Delsarte–Yudin bounds for 62 particles on the sphere S² with the double-Gaussian potential exp(−r²) − 0.25 exp(−0.25r²)

N = 62 classical particles lie on the unit sphere in ℝ³, and r is the chord between two. The energy E sums exp(−r²) − 0.25 exp(−0.25r²) over all 1891 pairs, and E₀ is its minimum. Particles may coincide.

Bounds, including those on the energy's second difference in N, are rounded outwards (lower ones down, upper ones up). Gaps and the slack on the trial come from the printed bounds, and shares of the slack are rounded so that they add up.

Write exp(−r²) − 0.25 exp(−0.25r²) as f(t), with t = x·y = 1 − r²/2. The zonal polynomials of S² are P₁ = t, P₂ = (3t² − 1)/2, P₃ = (5t³ − 3t)/2, P₄ = (35t⁴ − 30t² + 3)/8, P₅ = (63t⁵ − 70t³ + 15t)/8, … By the addition theorem, each structure factor S_k = 1 + (1/31) Σ_pairs P_k(t) is a sum of squares. For h = Σ c_k P_k,
E = 1922 c₀ − 31 h(1) + Σ_pairs (f − h) + 31 Σ_(k≥1) c_k S_k,
so E₀ ≥ 1922 c₀ − 31 h(1) if h ≤ f and c₁, c₂, … ≥ 0. Numerically f = 0.0874 + 0.318 P₁ + 0.225 P₂ + 0.0885 P₃ + 0.0246 P₄ + 0.00533 P₅ + 0.000951 P₆ + 0.000144 P₇ + (1.90×10⁻⁵) P₈ + … No coefficient with 1 ≤ k ≤ 20 is below −10⁻⁵.

Linear programs find h, and interval arithmetic proves h ≤ f. The dual optimum (uncertified) gives a particle w partners at each contact point t, and its first negative S_k shows the least degree worth trying next.
degree | t (w) with w ≥ 0.01 | f(t) | lower bound | next S_k ≤ −0.002 (k ≤ 30) | seconds
1 | −0.016 (61) | −0.019 | −37 | S₂ = −29 | 0.08
2 | −1 (15.2), 0.311 (45.8) | −0.074, 0.075 | 71.5 | S₃ = −32 | 0.04
3 | −0.585 (30.5), 0.55 (30.5) | −0.071, 0.207 | 128.9 | S₄ = −22 | 0.04
4 | −1 (6.8), −0.303 (31.2), 0.66 (23) | −0.074, −0.056, 0.296 | 141.26 | S₅ = −23 | 0.05
5 | −0.779 (16.9), −0.02 (27), 0.742 (17.1) | −0.074, −0.02, 0.377 | 144.221 | S₆ = −18 | 0.06
7 | −0.864 (10.5), −0.355 (19.7), 0.309 (19.8), 0.823 (10.9) | −0.074, −0.06, 0.074, 0.473 | 144.70735 | S₈ = −15 | 0.06
9 | −0.909 (7.1), −0.553 (14.4), −0.03 (17.1), 0.494 (14.5), 0.862 (7.8) | −0.074, −0.07, −0.022, 0.169, 0.525 | 144.71533 | S₁₀ = −12 | 0.05
12 | −1 (1.2), …, −0.176 (13.1), 0.246 (12.7), 0.619 (10.1), 0.883 (6) | −0.074, …, −0.044, 0.05, 0.26, 0.556 | 144.715406 | S₁₃ = −4.7 | 0.04

The best of 63 descents has, numerically, the point group C1, 62 inequivalent sites and the Delaunay coordinations 5 (×17), 6 (×40), 7 (×5), with t from −0.999 to 0.921. Its S_k start 0, 0, 0, 0, 3×10⁻¹¹, 1×10⁻⁹, 3×10⁻⁸, 3.6×10⁻⁶. Its verified energy gives 144.715406 ≤ E₀ ≤ 144.715408. Random positions average 165.26, so the correlation energy (the amount that the upper bound saves) is 20.54. Relative to the correlation energy, the gap is 885% at degree 1, 356% at 2, 77% at 3, 17% at 4, 2.4% at 5, 0.039% at 7, 0.00038% at 9 and under 0.0001% at 12.

A short certificate is exactly
h = 0.0873903 + 0.317876 P₁ + 0.225229 P₂ + 0.088473 P₃ + 0.024582 P₄ + 0.005331 P₅ + 0.000951 P₆ + 0.000144 P₇ + 0.000019 P₈ + 0.000002 P₉,
with h ≤ f proved on 8 subintervals. It has h(1) = 0.7499973 against f(1) = 0.75, so E₀ ≥ 144.71424. Its slack on the trial is 0.00117. From unrounded values, the S_k supply under 0.1% of that. The table shares out the rest, assigning the trial's pairs to the nearest local minimum of f − h.
t | P₁, P₂, P₃, P₄, P₅, P₆, P₇, P₈, P₉ | f | h | pairs | share of slack
−1 | −1, 1, −1, 1, −1, 1, −1, 1, −1 | −0.0736542 | −0.0736547 | 263 | 18.6%
−0.454 | −0.454, −0.191, 0.447, −0.212, −0.184, 0.33, −0.12, −0.186, 0.267 | −0.0662544 | −0.0662545 | 747 | 17.3%
0.588 | 0.588, 0.019, −0.374, −0.399, −0.123, 0.2, 0.323, 0.182, −0.086 | 0.2352152 | 0.2352146 | 881 | 64.1%

The same h gives E₀ ≥ 0.04369515N² − 0.37499865N for every N.
N | lower | upper
60 | 134.80262 | 134.80372
61 | 139.71473 | 139.71587
62 | 144.71424 | 144.715408
63 | 149.80113 | 149.80235
64 | 154.97542 | 154.97667
With the best bounds for 62, this puts E₀(63) − 2E₀(62) + E₀(61) between 0.0850 and 0.0875.